Weighted cluster bounds for the attractive Hubbard model on the cross-linked ladder at n = 9/8

Spin-½ electrons move on an infinite one-dimensional lattice with sites A and B in each cell. Each cell's bonds, with the far end's cell offset in brackets, are of three types:
  α (legs): A–A(1), B–B(1), with t = 1
  β (rungs): A–B, with t = 1
  γ (diagonals): A–B(1), B–A(1), with t = −0.5
Each site has five bonds.

  H = −Σ_bonds t T_ij + Σ_sites U d_i,

with T_ij = Σ_σ (c†_iσ c_jσ + h.c.), n_i = n_i↑ + n_i↓ and d_i = n_i↑ n_i↓. Here U = −3. There are n = 9/8 electrons per site, or 9/4 per cell, and e is the ground-state energy per site. How well do clusters of 2 to 8 sites, and stars, bound e from below?

Bounds are rounded outwards (lower ones down, upper ones up), and levels are rounded down unless marked “about”. Unless stated otherwise, gaps and percentages come from the printed numbers.

Single bonds. Sharing each site's terms equally among its bonds writes H − μ Σ n_i, with μ = 0.4, as a sum of two-site operators h.
  α, 2 per cell: h = −T_12 − 0.6(d_1 + d_2) − 0.08(n_1 + n_2). With N = 0 to 4 electrons the lowest levels are 0, −1.08, −0.46 − 0.1√409 ≥ −2.4824, −1.84 and −1.52.
  β, 1 per cell: the same h as α.
  γ, 2 per cell: h = 0.5 T_12 − 0.6(d_1 + d_2) − 0.08(n_1 + n_2). The levels are 0, −0.58, −0.46 − 0.1√109 ≥ −1.5041, −1.34 and −1.52.
A cell has ⟨Σ n_i⟩ = 2.25, so e ≥ [2 × (−2.4824) − 2.4824 + 2 × (−1.52) + 0.4 × 2.25]/2 = −4.7936.

Stars. Give each site its own terms, with μ = −1.4, and half of each of its bonds. Its neighbours then enter through a single orbital 2, with hopping ½√(Σt²).
  Σt² = 3 × 1² + 2 × 0.5², so h = −√0.875 T_12 − 3 d_1 + 1.4 n_1, with lowest levels 0, 0.7 − 0.05√546 ≥ −0.4684, −1.3710, 0.6 − 0.05√606 ≥ −0.6309 and −0.2 for N = 0 to 4.
So e ≥ [2 × (−1.3710) − 1.4 × 2.25]/2 = −2.9460.

Upper bounds come from trial states. Uncorrelated sites, filled at random so as to minimize just the on-site terms, have energy −1.6875. A BCS state (on-site pair amplitudes up to 0.31) gives e ≤ −2.5383. Matrix-product states of bond dimension 16, 40 and 100 give e ≤ −2.5357, −2.5779 and −2.5868. A gap is the distance from a lower bound to −2.5868, relative to the energy −1.6875 + 2.5868 = 0.8993 gained over the uncorrelated sites.

Anderson's clusters. Averaging a ground state over the lattice's symmetries keeps its energy and gives equivalent terms equal means. All sites are equivalent. So if a cluster operator h has the same total coefficient, for each type of term, as one cell of H − μ Σ n_i, then 2e − 2.25μ = ⟨h⟩, which is at least the lowest level λ of h over all sectors of particle number and Sᶻ. Each bound has its own best μ, and a cluster's means refer to a mixture of the lowest states of h with the right density. The table gives the lower bound on e when each total is shared equally, and when the shares are optimized. Sites are named by position, so B1 is site B of cell 1.
row | sites | shape | bonds | largest sector | equal weights | optimized | gap | seconds
(a) | A0 B0 A1 | triangle | 1α 1β 1γ | 9 | −3.6541 | −3.5557 | 108% | <0.1
(b) | A0 B0 A1 B1 | complete graph | 2α 2β 2γ | 36 | −3.1127 | −3.1127 | 58% | <0.1
(c) | A0 B0 A1 B1 A2 | five triangles | 3α 2β 3γ | 100 | −2.9955 | −2.8376 | 28% | 0.3
(d) | A0 B0 A1 B1 A2 B2 | eight triangles | 4α 3β 4γ | 400 | −2.8412 | −2.7645 | 20% | 0.3
(e) | A0 B0 A1 B1 A2 B2 A3 | nine triangles | 5α 3β 5γ | 1225 | −2.8273 | −2.7269 | 16% | 2
(f) | A0 B0 A1 B1 A2 B2 A3 B3 | twelve triangles | 6α 4β 6γ | 4900 | −2.7336 | −2.6665 | 8.9% | 4
Optimized, (e) with 7 sites beats every equal-weight row.

Number the sites as listed, from 1. Row (a) has bonds α 13, β 12, γ 23. Its optimized weights, at μ = −2.79, round to
  h = −2 T_13 − T_12 + T_23 − 3.07 d_1 + 0.13 d_2 − 3.06 d_3 + 2.51 n_1 + 0.56 n_2 + 2.51 n_3.
With 0, 1, 2, … electrons the lowest levels are about 0.00, 0.11, −0.833, −0.833, −0.834, 2.63, 5.16. The proved minimum gives e ≥ [−0.8342 − 2.79 × 2.25]/2 ≥ −3.5559. A separate certificate, not shown, has less rounded coefficients, and its own minimum over all particle numbers gives −3.5557.

Row (c) has bonds α 13 24 35, β 12 34, γ 14 23 45. Its optimized weights, at μ = −1.85, round to
  h = −0.93 T_13 − 0.42 T_24 − 0.65 T_35 − 0.35 T_12 − 0.65 T_34 + 0.31 T_14 + 0.54 T_23 + 0.15 T_45 − 0.42 d_1 − 0.88 d_2 − 4.59 d_3 − 0.31 d_4 + 0.2 d_5 + 0.43 n_1 + 0.59 n_2 + 2.49 n_3 + 0.45 n_4 − 0.26 n_5.
The levels are about 0.00, −0.48, −1.20, −1.32, −1.512, −1.511, −1.513, −1.505, −1.468, 0.16, 1.40. The proved minimum gives e ≥ [−1.5131 − 1.85 × 2.25]/2 = −2.8378. A separate certificate with less rounded coefficients gives −2.8376.

Row (d) has bonds α 13 24 35 46, β 12 34 56, γ 14 23 36 45. Its optimized weights, at μ = −1.65, round to
  h = −2(T_13 + T_24 + T_35 + T_46)/4 − 0.31(T_12 + T_56)/2 − 0.69 T_34 + (T_14 + T_23 + T_36 + T_45)/4 − 1.47(d_1 + d_2 + d_5 + d_6)/4 − 4.53(d_3 + d_4)/2 + 0.64(n_1 + n_2 + n_5 + n_6)/4 + 2.66(n_3 + n_4)/2.
The levels are about 0.00, −0.19, −0.78, −0.96, −1.53, −1.61, −1.815, −1.71, −1.818, −1.69, −1.71, −0.32, 0.60. The proved minimum gives e ≥ [−1.8185 − 1.65 × 2.25]/2 = −2.7655. A separate certificate with less rounded coefficients gives −2.7645.

Row (f) has bonds α 13 24 35 46 57 68, β 12 34 56 78, γ 14 23 36 45 58 67. In its certificate, at μ = −1.84, h is the sum over rows of the coefficient times the average of the operators.
operators | equal share | mean at equal shares (uncertified) | optimized coefficient, rounded
T_ij on α bonds, total −2:
  T_13, T_24, T_57, T_68 | 2/3 | 1.03 | −1.03
  T_35, T_46 | 1/3 | 1.02 | −0.97
T_ij on β bonds, total −1:
  T_12, T_78 | 1/2 | 0.86 | −0.16
  T_34, T_56 | 1/2 | 0.49 | −0.84
T_ij on γ bonds, total 1:
  T_14, T_23, T_58, T_67 | 2/3 | −0.26 | 0.54
  T_36, T_45 | 1/3 | −0.08 | 0.46
d_i, total −6:
  d_1, d_2, d_7, d_8 | 1/2 | 0.44 | −0.22
  d_3, d_4, d_5, d_6 | 1/2 | 0.41 | −5.78
n_i, total 3.68:
  n_1, n_2, n_7, n_8 | 1/2 | 1.13 | 0.28
  n_3, n_4, n_5, n_6 | 1/2 | 1.12 | 3.4
The levels are about 0.00, −0.09, −0.52, −0.61, −1.00, −1.05, −1.173, −1.170, −1.194, −1.173, −1.192, −1.13, −1.13, −0.80, −0.52, 0.59, 1.36. The proved minimum gives e ≥ [−1.1941 − 1.84 × 2.25]/2 ≥ −2.6671. A separate certificate with less rounded coefficients gives −2.6665. Equal weights let ⟨T_12⟩ exceed ⟨T_34⟩ by 0.37, and the optimum brings both to about 0.68.

Reweighting (f) gains 0.0671, or 46% of its gap at equal weights. By the unrounded bounds of separate runs, reweighting only T_ij gives 16% of that gain, only d_i gives 1% and only n_i gives under 1%. Reweighting all but T_ij gives 10%, all but d_i gives 24% and all but n_i gives 16%.

The gap 0.0797 of (f) splits among the terms of H by the difference of their uncertified means:
term | coefficient per site | mean in the bound | in the best trial state | part of the gap
T_ij on α bonds | −1 | 0.9819 | 0.8179 | 0.164
T_ij on β bonds | −0.5 | 0.6841 | 0.7648 | −0.040
T_ij on γ bonds | 0.5 | −0.1916 | −0.2206 | −0.015
d_i | −3 | 0.4156 | 0.4254 | −0.029

Result: −2.6665 ≤ e ≤ −2.5868, a gap of 8.9%. The lower bound comes from the separate certificate for row (f). The best mean-field energy found, −2.5383, is too high by 0.0485 to 0.1282.